Building the Kantorovich potential of three electrons on 8 sites of a diamond lattice

A finite lattice model has three electrons, at most one per site. With coordinates in units of 1/√3, the sites are A (1,3,0), B (2,0,1), C (0,2,1), D (1,1,2), E (3,3,2), F (2,2,3), G (3,1,4), H (1,3,4). The Coulomb pair energy 120/r is rounded to w = 120, 73, 63, 52, 48, 42 at squared distances r² = 1, 8/3, 11/3, 16/3, 19/3, 8. The mean occupations are ρ = A 0.3, B 0.2, C 0.6, D 0.2, E 0.6, F 0.3, G 0.6, H 0.2. A plan is a mixture of configurations (lists of occupied sites) with these means, and V is the least mean repulsion of any plan. No quantum state with these occupations has less.

The pair energies are
   B   C   D  E   F   G   H
A 63 120  73 73  63  42  52
B     73 120 63  73  63  48
C        120 63  73  48  63
D            73 120  73  73
E               120  73  73
F                   120 120
G                        73

Given any potential u on the sites, call a configuration's repulsion minus its sum of u its net energy. If c is the lowest of the 56 net energies, averaging gives V ≥ c + Σ u_i ρ_i. Start from the Hartree potential Σ_{j≠i} w_ij ρ_j, rounded: u = A 198, B 194, C 176, D 256, E 181, F 269, G 163, H 201. The lowest is ADF, with c = 256 − 198 − 256 − 269 = −467, so V ≥ −467 + 582.3 = 115.3.

If every lowest configuration has at most k electrons in a set S, but ρ(S) > k, raising u on S by δ gains δ(ρ(S) − k), until a fuller configuration ties. Each step scans many sets for an S with a large gain. It lists the configurations that are lowest, then one that ties with them soonest and its present net energy.
1. S = CEG has ρ = 1.8 but gets none from ADF. ADG has 1 there, at 188 − 198 − 256 − 163 = −429, so δ = 38. Now u = (198, 194, 214, 256, 219, 269, 201, 201), c = −467, V ≥ 183.7.
2. S = ACEFGH has ρ = 2.6 but gets 2 from ADF, ADG. CEG has 3 there, at 184 − 214 − 219 − 201 = −450, so δ = 17. Now u = (215, 194, 231, 256, 236, 286, 218, 218), c = −501, V ≥ 193.9.
3. S = H has ρ = 0.2 but gets none from ADF, ADG, CEG. ADH has 1 there, at 198 − 215 − 256 − 218 = −491, so δ = 10. Now u = (215, 194, 231, 256, 236, 286, 218, 228), c = −501, V ≥ 195.9.
4. S = BFGH has ρ = 1.3 but gets 1 from ADF, ADG, ADH, CEG, DEH. ABF has 2 there, at 199 − 215 − 194 − 286 = −496, so δ = 5. Now u = (215, 199, 231, 256, 236, 291, 223, 233), c = −506, V ≥ 197.4.
5. S = CFH has ρ = 1.1 but gets at most 1 from ABF, ADF, ADG, ADH, CEG, DEH. AFH has 2 there, at 235 − 215 − 291 − 233 = −504, so δ = 2. Now u = (215, 199, 233, 256, 236, 293, 223, 235), c = −508, V ≥ 197.6.

The lowest configurations can now be mixed into ρ, and such a plan attains the bound:
probability | configuration | repulsion | sum of u
0.5 | CEG | 63 + 48 + 73 = 184 | 692
0.2 | ABF | 63 + 63 + 73 = 199 | 707
0.1 | ADH | 73 + 52 + 73 = 198 | 706
0.1 | CFG | 73 + 48 + 120 = 241 | 749
0.1 | DEH | 73 + 73 + 73 = 219 | 727
Hence V = 0.5·184 + 0.2·199 + 0.1·198 + 0.1·241 + 0.1·219 = 197.6, which is 93.53 below the mean field, Σ_{i<j} w_ij ρ_i ρ_j = 291.13. Relative to that 93.53, the gap was 88% initially, 15% after step 1, 1.8% after step 3 and 0.21% after step 4.